Two protons and six neutrons in the 0f7/2 shell with a Gaussian force: bounds on the lowest I = 6, T = 2 level

Two protons and six neutrons occupy one j = 7/2 orbit, a finite basis of 16 states, as in the simplest model of ⁴⁸Ti on a ⁴⁰Ca core. In MeV,
H = −2 n₀ − 1.46 n₁ − 1.5 n₂ − 1.59 n₃ − 0.9 n₄ − 1.82 n₅ − 0.44 n₆ − 3.05 n₇,
where n_J counts the pairs of angular momentum J = 0, …, 7 (isospin 1 for even J, 0 for odd). The pair energies come, scaled and rounded, from an attraction ∝ exp(−r²/μ²) that acts only in even partial waves, with μ = 2 in units of the oscillator length. Bound E, the lowest of the nine levels with total spin I = 6 and isospin T = 2.

Bounds are rounded outwards (lower ones down, upper ones up), and the certificate's collected terms down. Gaps and percentages come from the printed numbers.

⟨H⟩ depends only on the mean n_J ≥ 0, so minimizing it under any conditions that every state obeys bounds E from below. There are 8·7/2 = 28 pairs, so E ≥ 28·(−3.05) = −85.4. Written as a sum over pairs, T² fixes Y = n₀ + n₂ + n₄ + n₆ at T(T + 1)/2 + 3·8·6/8 = 21. Likewise I² fixes X = 2 n₁ + 6 n₂ + 12 n₃ + 20 n₄ + 30 n₅ + 42 n₆ + 56 n₇ at I(I + 1) + 8·6·j(j + 1) = 42 + 756 = 798. These sum rules give −48.27, at n₀ = 34/3, n₆ = 29/3 and n₇ = 7.

The square of the rank-k multipole operator (k = 2, …, 7) can't be negative. Recoupled into pairs, it is G_k = 8 + 2 Σ R_k(J) n_J ≥ 0, with R_k(J) = −8(−1)^J{7/2 7/2 J; 7/2 7/2 k} (a 6j symbol). The isovector one (k ≥ 1) is G′_k = 24 + 2 (Σ_(J even) − 3 Σ_(J odd)) R_k(J) n_J ≥ 0. The SO(5) quasi-spin Casimir gives n₀ = [(8 − v)(14 − v)/4 + t(t + 1) − 6]/8 at seniority v and reduced isospin t. State counting allows (v, t) = (2, 1), (4, 1) and (4, 0), with n₀ = 7/4, 3/4 and 1/2, so 1/2 ≤ n₀ ≤ 7/4.

Of these 15 inequalities the minimum violates seven. Each step imposes the violated one that raises the bound most. Only the closest runners-up are named, and bounds come from the unrounded minima.
1. G′₁ = 24 − (126 n₀ − 354 n₁ + 102 n₂ − 234 n₃ + 46 n₄ − 18 n₅ − 42 n₆ + 294 n₇)/63 is −224/9 there. Imposing G′₁ ≥ 0 gives E ≥ −41.75, at n₀ = 9, n₁ = 49/27, n₆ = 12 and n₇ = 140/27. In its place, G₇ (which was −15) would give −42.70, G₃ (which was −22) would give −45.07 and n₀ ≤ 7/4 would give −45.18.
2. G₃ = 8 − (462 n₀ + 286 n₁ + 22 n₂ − 186 n₃ − 202 n₄ + 6 n₅ + 238 n₆ − 98 n₇)/231 is −22.4 there. Imposing G₃ ≥ 0 gives E ≥ −38.64, at n₀ = 189/38, n₃ = 49/22, n₄ ≈ 7.69, n₆ ≈ 8.34 and n₇ = 105/22. In its place, G₇ (which was −7.2) would give −39.19, n₀ ≤ 7/4 would give −39.41 and G₅ (which was −13) would give −40.46.
3. G₇ = 8 − (12870 n₀ − 10010 n₁ + 6006 n₂ − 2730 n₃ + 910 n₄ − 210 n₅ + 30 n₆ − 2 n₇)/6435 is −2.13 there. Imposing G₇ ≥ 0 gives E ≥ −38.51, at n₀ ≈ 4.44, n₁ ≈ 1.16, n₃ ≈ 0.806, n₄ ≈ 8.71, n₆ ≈ 7.85 and n₇ ≈ 5.04. In its place, n₀ ≤ 7/4 would give −38.53.
4. Imposing n₀ ≤ 7/4 gives E ≥ −38.46, at n₀ = 7/4, n₁ = 65/84, n₂ ≈ 6.050, n₃ ≈ 1.278, n₄ ≈ 3.941, n₆ ≈ 9.259 and n₇ ≈ 4.949. In its place, G₅ (which was −11) would give −38.47.
Now all 15 hold. For a certificate, subtract the conditions with rounded multipliers, collect terms, and give all 28 pairs the lowest coefficient:
H ≥ H − 0.24699 G′₁ − 0.12243 G₃ − 0.056955 G₇ − 0.019112 (7/4 − n₀) − 1.6877 (Y − 21) − 0.015473 (X − 798)
≥ 40.3928 − 2.8159 n₀ − 2.8159 n₁ − 2.8159 n₂ − 2.8159 n₃ − 2.8159 n₄ − 2.3535 n₅ − 2.8159 n₆ − 2.8159 n₇
≥ 40.3928 − 28·2.8159 ≥ −38.46.
Leaving out one group at a time, the linear program falls to −41.95 without the G′_k, to −39.41 without the odd-rank G_k and to −38.47 without seniority, and can spare the even-rank G_k.

Trial states in this sector bound E from above. One of greatest G₂, with n_J ≈ 1.18, 0.88, 4.38, 1.24, 5.96, 1.38, 9.48, 3.50, gives E ≤ −34.90. The best I = 6, T = 2 vector in 30 determinants (20 ms), with n_J ≈ 0.99, 0.79, 4.51, 1.29, 6.24, 1.35, 9.26, 3.57, gives E ≤ −34.98. The best vector's excess of 3.48 MeV over −38.46 comes from the certificate's terms (multiplier times value in the unrounded state), led by 0.24699·9.32 for G′₁ (66%), 0.4624·1.35 for n₅ (18%), 0.12243·3.04 for G₃ (11%) and 0.056955·2.71 for G₇ (4%). The other 1% is rounding and smaller terms.

For O of the form a†a†a† (T1) or a†a†a (T2), the three-body terms of O†O + OO† ≥ 0 cancel, which leaves 37 matrix conditions on the n_J, of size ≤ 8. Step 4 violates 16, above all T2 at rank 3/2 and isospin 1/2. That one implies 7 n₀ − 17 n₁ + 19 n₂ − 9 n₃ + 48 n₄ + 151 n₅ − 40 n₆ − 25 n₇ ≥ 0, where step 4 has −202, and this cut alone gives −38.02. With all 37, a minimum (uncertified) has n_J ≈ 1.43, 0.65, 5.00, 1.30, 5.25, 1.06, 9.32, 3.98.
conditions | E ≥ | gap | time
sum rules | −48.27 | 786% | <1 ms
linear program | −38.46 | 206% | 2 ms
+ T1 | −37.73 | 163% | 30 ms
+ T2 | −36.30 | 78% | 70 ms
Gaps to the upper bound are shares of the 1.69 MeV of binding below −33.29, the mean energy of all T = 2 states. So −36.30 ≤ E ≤ −34.98 MeV, with the lower bound from the T2 row, whose own certificate isn't printed.

Adding ⟨H⟩ ≤ −34.98 and extremizing each n_J encloses its mean in the true lowest state.
J | linear program | + T1, T2
0 | 0.50 to 1.75 | 0.50 to 1.75
1 | 0.00 to 2.30 | 0.13 to 1.39
2 | 2.41 to 8.30 | 3.05 to 6.27
3 | 0.00 to 3.41 | 0.36 to 2.28
4 | 2.65 to 11.88 | 4.80 to 9.35
5 | 0.00 to 4.55 | 0.70 to 2.92
6 | 5.96 to 10.83 | 7.52 to 9.79
7 | 2.45 to 5.19 | 3.01 to 4.08